Lower bounds from smaller clusters, for charges (+3, +3, −2, −2, −2) of masses (1.5, 1.5, 1, 1, 1)

Five point charges move in continuous three-dimensional space, with H = Σ pᵢ²/2mᵢ + Σᵢ<ⱼ qᵢqⱼ/rᵢⱼ and ħ = 1. Particles 1 to 5 have charges +3, +3, −2, −2, −2 and masses 1.5, 1.5, 1, 1, 1. E is the bottom of the spectrum, at zero total momentum. No exclusion principle is imposed, as if identical particles were bosons or all had different internal states. Labels such as 13 name groups of particles. Bound E by splitting H.

Bounds are rounded outwards (lower ones down, upper ones up). Gaps, and percentages of them, come from the printed numbers.

If H is split into pieces, E is at least the sum of their ground energies. An attraction −g/r with kinetic energy νk²/2, where the momentum k is conjugate to the separation, has the ground energy −g²/(2ν). An isolated pair has ν = 1/mᵢ + 1/mⱼ:
attracting pairs | g | ν | energy alone
13, 14, 15, 23, 24, 25 | 6 | 5/3 | −10.8

Drop the repulsions (12, 34, 35, 45) and divide each particle's kinetic energy equally among its attractions. Rounded down, the pairs get ν₁₃ = ν₁₄ = ν₁₅ = ν₂₃ = ν₂₄ = ν₂₅ = 13/18, so E ≥ −½[6 × 36/(13/18)] ≥ −149.539. Tuning the shares was found to gain under 1%.

At zero total momentum p₁ can be eliminated, and any combination Σcₙpₙ with cⱼ − cᵢ = 1 (and c₁ = 0) is conjugate to the separation of i and j. A semidefinite program picks
k₁₃ = 0.453p₂ + p₃ + 0.32p₄ + 0.32p₅, ν₁₃ = 1.081
k₁₄ = 0.453p₂ + 0.32p₃ + p₄ + 0.32p₅, ν₁₄ = 1.081
k₁₅ = 0.453p₂ + 0.32p₃ + 0.32p₄ + p₅, ν₁₅ = 1.081
k₂₃ = −0.453p₂ + 0.547p₃ − 0.133p₄ − 0.133p₅, ν₂₃ = 1.081
k₂₄ = −0.453p₂ − 0.133p₃ + 0.547p₄ − 0.133p₅, ν₂₄ = 1.081
k₂₅ = −0.453p₂ − 0.133p₃ − 0.133p₄ + 0.547p₅, ν₂₅ = 1.081
To three decimals, Σνk² is 1.331p₂² + 1.664p₃² + 1.664p₄² + 1.664p₅² + 1.331p₂·p₃ + 1.331p₂·p₄ + 1.331p₂·p₅ + 1.329p₃·p₄ + 1.329p₃·p₅ + 1.329p₄·p₅, and twice the kinetic energy is 1.333p₂² + 1.667p₃² + 1.667p₄² + 1.667p₅² + 1.333p₂·p₃ + 1.333p₂·p₄ + 1.333p₂·p₅ + 1.333p₃·p₄ + 1.333p₃·p₅ + 1.333p₄·p₅. Unrounded, the latter minus the former is positive semidefinite. So E ≥ −½[6 × 36/1.081] ≥ −99.908.

A triple can also keep part of a repulsion. Each takes a positive part of the kinetic form, which fixes its three ν (rounded here, with their shares of the isolated values; the rest of each is spent in triples that lack that pair). Its energy is at least inf (hφ)/φ for its Hamiltonian h and any φ > 0 (Barta). Here log φ is a polynomial of 255 terms in compactified distances, and Bernstein expansions verify the infimum. With optimized shares:
134 (and likewise 135, 145, 234, 235, 245): potential −1.71/r₁₃ − 1.71/r₁₄ + 2/r₃₄, with ν₁₃ = 0.4002 (24%), ν₁₄ = 0.4002 (24%), ν₃₄ = 0.0335 (1.7%). Its pair 13 alone would have −3.653, and the triple is above −3.6816.
123 (and likewise 124, 125): potential −2.58/r₁₃ − 2.58/r₂₃ + 3/r₁₂, with ν₁₃ = 0.6817 (41%), ν₂₃ = 0.6817 (41%), ν₁₂ = 0.0142 (1.1%). Its pair 13 alone would have −4.882, and the triple is above −5.0425.
So E ≥ −6 × 3.6816 − 3 × 5.0425 ≥ −37.218.

From above, 300 correlated Gaussians give E ≤ −28.323, in ball arithmetic. Relative to that energy:
pieces | E ≥ | gap | seconds
pairs, equal shares | −149.539 | 428% | –
pairs, mixed momenta | −99.908 | 253% | 0.02
triples | −37.218 | 31% | 53
Thus −37.218 ≤ E ≤ −28.323, from the row for triples. Triples close 88% of the gap that pairs leave.

The rest is uncertified. The triples' own trial energies add up to −36.966, so up to about 2.8% of their gap comes from bounding them, and the rest from the splitting. With the repulsions dropped, the best triples would give about −96.2. In the Gaussian state the repulsion is 15.6 (12) and 21.0 (34, 35, 45), or 51% of the pairs' gap of 71.585. Each triple's mean in that state exceeds its bound. The last column is the loss, relative to |E|, of the best splitting without that triple and its copies.
triple | mean | excess, over all copies | loss without it
134 (×6) | −2.6089 | 6.4362 | 86%
123 (×3) | −4.2234 | 2.4573 | 75%

The relaxations' optimal ⟨1/r⟩, beside the Gaussian state's:
pairs | coupling | pairs' optimum | triples' optimum | Gaussians
12 | +9 | dropped | 1.4 | 1.73
13, 14, 15, 23, 24, 25 | −6 | 5.55 | 2.7 | 2.59
34, 35, 45 | +4 | dropped | 1.0 | 1.75